A one-dimensional cluster ABC with contact forces

The real line holds one particle A of mass 1, one particle B of mass 3 and one particle C of mass 9. H = Σpᵢ²/2mᵢ + Σgᵢⱼδ(xᵢ − xⱼ) over three pairs (ħ = 1), where g(AB) = −1, g(AC) = −2 and g(BC) = −1. Is ABC stable, and where is the bottom E of its spectrum?

Decimal bounds, including those on the margin of stability, are rounded outwards (lower ones down, upper ones up). Percentages come from the printed bounds.

A pair of reduced mass μ has the cusp exp(−κ|x|), with κ = −μg: κ(AB) = 1 × 3/4 = 3/4, κ(AC) = 2 × 9/10 = 9/5 and κ(BC) = 1 × 9/4 = 9/4. So AB is bound at −½ × 3/4 × 1 = −3/8, AC is bound at −½ × 9/5 × 2 = −9/5 and BC is bound at −½ × 9/4 × 1 = −9/8.

Hall–Post: the internal kinetic energy is the sum of the pairs' relative ones with weights (mᵢ + mⱼ)/13, and each weight divides that pair's energy. That gives E ≥ −(3/8)/(4/13) − (9/5)/(10/13) − (9/8)/(12/13) = −1911/400 = −4.7775.

Barta: E is at least the least Hψ/ψ of any positive ψ. The product ψ of the three cusps cancels every δ, and decays in each gap at the rate a = Σκ of the pairs spanning it. With vᵢ = −∂ᵢ ln ψ/mᵢ, the three orderings up to reflection have
ordering | a | v | Hψ/ψ = −Σ½mv² | probability
ABC | 51/20, 81/20 | −51/20, −1/2, 9/20 | −2601/800 − 3/8 − 729/800 = −363/80 | 5/16
ACB | 51/20, 3 | −51/20, −1/20, 1 | −2601/800 − 9/800 − 3/2 = −381/80 | 27/64
BAC | 3, 81/20 | −1, −21/20, 9/20 | −3/2 − 441/800 − 729/800 = −237/80 | 17/64
The least value, in ACB, proves E ≥ −381/80 = −4.7625. The probabilities go as 1/Πa, and averaging gives E ≤ −2697/640 ≤ −4.2140.

The v need not be a gradient. Squaring ∂ᵢ + mᵢvᵢ proves E ≥ −max Σ½mv² whenever the separation speeds of two neighbours, before and after their exchange, add up to at least −2g: 2 for AB, 4 for AC and 2 for BC. The optimum rounds to this, with v reversed and negated in mirror images.
ordering | v | Σ½mv²
ABC | −2.45, −0.52, 0.44 | 4.27805
ACB | −2.36, −0.06, 0.98 | 4.2416
BAC | −1.23, −1.16, 0.54 | 4.25435
In ACB, for instance, AC has 2.3 + 1.7 = 4 with CAB and CB has 1.04 + 0.96 = 2 with ABC. Hence E ≥ −4.27805.

For an upper bound, let the rate in a gap depend freely on the two groups that it separates: a = 2.4 for A–BC, 3.1 for B–AC and 4.2 for C–AB.
ordering | probability | v | Σ½mv² | contacts Σga
ABC | 0.3196 | −2.4, −0.6, 7/15 | 4.400 | −2.4 − 4.2 = −6.6
ACB | 0.4330 | −2.4, −7/90, 31/30 | 4.509 | −4.8 − 3.1 = −7.9
BAC | 0.2474 | −31/30, −1.1, 7/15 | 3.187 | −3.1 − 8.4 = −11.5
The unrounded entries give E ≤ −4.2283, and sums of 3, 8 and 24 such functions give −4.2328, −4.2359 and −4.2367 (0.27 s).

Against E ≤ −4.2367, relative gaps are 13% for Hall–Post, 12% for Barta and 0.47% for the unrounded v, whose bound is −4.2565 (5 ms). Uncertified, the optimum's multipliers (and the trial state) give probability 0.449 (0.438) to ACB, 0.332 (0.322) to ABC and 0.219 (0.240) to BAC, while ⟨δ⟩ is 1.62 (1.57) for AB, 2.13 (2.11) for AC and 2.64 (2.68) for BC.

Thresholds are −9/5 for B + AC, −9/8 for A + BC and −3/8 for C + AB. So ABC is stable, by at least 2.4367 and at most 2.4565, against B + AC.